Replacing the long-range repulsion in the cyclopentadienyl radical by a short-range lower bound

The molecule is C₅H₅, with the SMILES [CH]1C=CC=C1. Its five carbons, numbered in that order, have one π orbital each, and the five bonds are 1–2–3–4–5 and 1–5. The Hamiltonian is H = −t Σ hᵢⱼ + U Σ nᵢ↑nᵢ↓ + Σ Vᵢⱼ(nᵢ − 1)(nⱼ − 1), where hᵢⱼ = Σσ (c†ᵢσ cⱼσ + h.c.) hops along a bond. Here t = 2.4 eV and U = 11.26 eV. The geometry is idealized as flat, with bonds of 1.4 Å and regular rings. The last sum has each pair of atoms once. At r Å apart, Vᵢⱼ is Ohno's form U/√(1 + (Ur/14.4)²) rounded to 0.01 eV, which at the shortest distances gives 7.59 eV at 1.40 Å and 5.54 eV at 2.265 Å.

E₀ is the lowest energy of this finite Pariser–Parr–Pople model with five π electrons. How much of the repulsion can a short-range model keep, while staying below it as an operator?

Bounds are rounded outwards (lower ones down, upper ones up), and the uniform repulsion W is rounded down. Errors come from the printed numbers, and those marked ≤ are rounded up.

Up to one-body terms the repulsion is ½Σᵢⱼ Vᵢⱼnᵢnⱼ, with Vᵢᵢ = U. Its rows for inequivalent atoms are:
atom 1: 11.26, 7.59, 5.54, 5.54, 7.59

Put xᵢ = nᵢ − 1, so that Σxᵢ = 0; all eigenvalues below are on such neutral vectors. If V − W is positive semidefinite on them, dropping ½x·(V − W)x can only lower the energy. This is Onsager's argument, and it leaves the repulsion W and a one-body potential. The simpler model's ground state, tried in the full H, also gives an upper bound. A uniform on-site W can be as large as V's least eigenvalue, 2.403 eV. With W = 2.4 eV, the dropped term's mean in H's numerical ground state is spread over V's eigenvectors as follows.

eigenvalue v | ⟨x²⟩ along it | ½(v − 2.4)⟨x²⟩
2.403 (2 modes together) | 1.2897 | 0.002
6.987 (2 modes together) | 0.5223 | 1.198

A small semidefinite program then chooses a W that is positive semidefinite on neutral vectors and makes that mean nearly least, and V − W ⪰ 0 is checked exactly after rounding. The table has one entry of each symmetry class where W isn't 0.

atom or pair | V | W up to one bond
1 | 11.26 | 5.72
1–2 | 7.59 | 2.05

Each interacting model's energy is certified by Cholesky factorization in every spin sector, in about 0.01 s. The best determinant found gives −9.4499 eV, which is 0.5638 eV above the last row's upper bound. Errors are measured from that bound, as shares of this correlation energy.

W | largest eigenvalue of V − W | dropped term's mean in H's state | Σ⟨nᵢ↑nᵢ↓⟩ in the simpler model | E₀ ≥ | E₀ ≤ | lower bound's error
none (Hartree) | 6.99 | 3.374 | degenerate | −14.0499 | – | 716%
uniform on-site | 4.59 | 1.200 | 1.01 | −11.3942 | −9.7917 | 245%
up to one bond | 0.00 | 0.000 | 0.91 | −10.0138 | −10.0137 | ≤0.02%
all of V | 0.00 | 0.000 | 0.91 | −10.0138 | −10.0137 | –

Cutting V off in the fluctuations x, while keeping the one-body potential, isn't safe. Taking U alone or U and the bonds' Vᵢⱼ as W leaves least eigenvalues of −8.86 and −8.96 eV in V − W, and gives energies of about −5.549 and −10.746 eV, the first of which is above E₀.